Casimir bounds for Fe₉Cu₃ as a 3×4 grid

Sites 1, 2, 3, 5, 6, 8, 9, 10, 11 are Fe³⁺ (s = 5/2); sites 4, 7, 12 are Cu²⁺ (s = 1/2). H = Σ J Sᵢ·Sⱼ over 17 bonds (model values, cm⁻¹):
J = 60 on 3–4, 3–7, 4–8, 6–7, 7–8, 7–11, 8–12, 11–12
J = 50 on 1–2, 1–5, 2–3, 2–6, 5–6, 5–9, 6–10, 9–10, 10–11
Bound E₀, the lowest of its 8.1×10⁷ energies, by splitting H into solvable pieces.

Bounds, including those in the coupled state's steps, are rounded outwards (lower ones down, upper ones up). Gaps, the slack and its shares come from the printed numbers.

If H is a sum of pieces, E₀ is at least the sum of their lowest eigenvalues. S(A) sums the spins on the sites A, so S(A)² = Σ s(s+1) + 2Σ Sᵢ·Sⱼ. Two such spins of sizes a and b, coupled to c (written a ⊗ b → c), have S(A)·S(B) = [c(c+1) − a(a+1) − b(b+1)]/2. Images are under (1 9)(2 10)(3 11)(4 12).

Minimizing each bond, E₀ ≥ −9×50×(5/2)×(5/2 + 1) − 8×60×(1/2)×(5/2 + 1) = −4777.5. That would need S₆·S(2,5,7,10) = −3×8.75 − 1.75 = −28, below its minimum −22.5.

A star is a site with some of its neighbours. A linear program shares the couplings among stars:
  60 S₇·S(3,6,8,11) ≥ −60×(1/2)×(10 + 1) = −330
  50 S₂·S(1,3,6) ≥ −50×(5/2)×(15/2 + 1) = −1062.5; likewise S₁₀·S(6,9,11)
  50 S₅·S(1,6,9) ≥ −50×(5/2)×(15/2 + 1) = −1062.5
  60 S₄·S(3,8) ≥ −60×(1/2)×(5 + 1) = −180; likewise S₁₂·S(8,11)
So E₀ ≥ −330 − 2×1062.5 − 1062.5 − 2×180 = −3877.5. Bicliques such as S(1,6)·S(2,5) gain nothing.

Any state's mean energy bounds E₀ from above. A collinear state with 2, 4, 5, 7, 10, 12 down satisfies every bond and gives −9×312.5 − 8×75 = −3412.5. In a coupled state Sᵢ acts as gᵢS(A) (projection theorem), with g = 1 at first. Joining A to B adds the energy K times the product S(A)·S(B), where K = Σ J gᵢgⱼ over the bonds between them:
  Align S(1,3,6) to 15/2: g = 1/3.
  Align S(4,7,12) to 3/2: g = 1/3.
  S(1,3,6) with S₂, 15/2 ⊗ 5/2 → 5: product (30 − 63.75 − 8.75)/2 = −21.25, K = 3×50×(1/3) = 50, energy −1062.5; g scales by (63.75 − 21.25)/30 = 17/12 and −5/12.
  S(1,2,3,6) with S₉, 5 ⊗ 5/2 → 15/2: product (63.75 − 30 − 8.75)/2 = 12.5, K = 0, energy 0; g scales by (30 + 12.5)/63.75 = 2/3 and 1/3.
  S(1,2,3,6,9) with S₅, 15/2 ⊗ 5/2 → 5: product (30 − 63.75 − 8.75)/2 = −21.25, K = 2×50×(17/54) + 50×(1/3) = 1300/27, energy −27625/27; g scales by (63.75 − 21.25)/30 = 17/12 and −5/12.
  S(1,2,3,5,6,9) with S₁₁, 5 ⊗ 5/2 → 15/2: product (63.75 − 30 − 8.75)/2 = 12.5, K = 0, energy 0; g scales by (30 + 12.5)/63.75 = 2/3 and 1/3.
  S(1,2,3,5,6,9,11) with S₁₀, 15/2 ⊗ 5/2 → 5: product (30 − 63.75 − 8.75)/2 = −21.25, K = 50×(289/972) + 50×(17/54) + 50×(1/3) = 22975/486, energy < −1004.56; g scales by (63.75 − 21.25)/30 = 17/12 and −5/12.
  S(1,2,3,5,6,9,10,11) with S₈, 5 ⊗ 5/2 → 15/2: product (63.75 − 30 − 8.75)/2 = 12.5, K = 0, energy 0; g scales by (30 + 12.5)/63.75 = 2/3 and 1/3.
  S(1,2,3,5,6,8,9,10,11) with S(4,7,12), 15/2 ⊗ 3/2 → 6: product (42 − 63.75 − 3.75)/2 = −12.75, K = 3×60×(4913/17496)×(1/3) + 3×60×(1/3)×(1/3) + 2×60×(17/54)×(1/3) > 49.4410, energy < −630.37.
So E₀ ≤ −1062.5 − 27625/27 − 1004.56 − 630.37 < −3720.5, with S = 6.

method | certified E₀ | relative gap to −3808.4
17 bonds | ≥ −4777.5 | 25%
+ 50 stars | ≥ −3877.5 | 1.8%
+ 6 bicliques | ≥ −3877.5 | 1.8%
+ mixtures of S(A)², S(B)², S(A)·S(B) on pairs, ≤ 6 connected sites, stars or bicliques (1 s) | ≥ −3877.5 | 1.8%
SDP, ⟨O†O⟩ ≥ 0 for O linear in the spins (38 moments, <0.1 s) | ≥ −5167.2 | 36%
SDP, O quadratic (1082 moments, 1 s) | ≥ −3813.3 | 0.13%
collinear | ≤ −3412.5 | 10%
coupled | ≤ −3720.5 | 2.3%
matrix-product state (80 multiplets kept, S = 6, 2 s) | ≤ −3808.4 | 0

Uncertified ⟨Sᵢ·Sⱼ⟩, averaged over images, in the matrix-product state (coupled state in brackets): −7.04 (−6.89) on 1–2, −7.04 (−6.89) on 1–5, −7.10 (−7.08) on 2–3, −6.73 (−6.70) on 2–6, −1.43 (−1.27) on 3–4, −1.35 (−1.27) on 3–7, −1.51 (−1.42) on 4–8, −6.83 (−6.69) on 5–6, −1.29 (−1.19) on 6–7, −1.36 (−1.42) on 7–8. The last split's slack, −3808.4 + 3877.5 = 69.1, divides among its pieces by how far their means in that state (from unrounded correlations) exceed their minima:
piece | mean | minimum | share with images
50 S₂·S(1,3,6) | −1043.7 | −1062.5 | 54%
50 S₅·S(1,6,9) | −1046 | −1062.5 | 24%
60 S₇·S(3,6,8,11) | −321.6 | −330 | 12%
60 S₄·S(3,8) | −176.8 | −180 | 9%
Rounding makes the shares total 99%.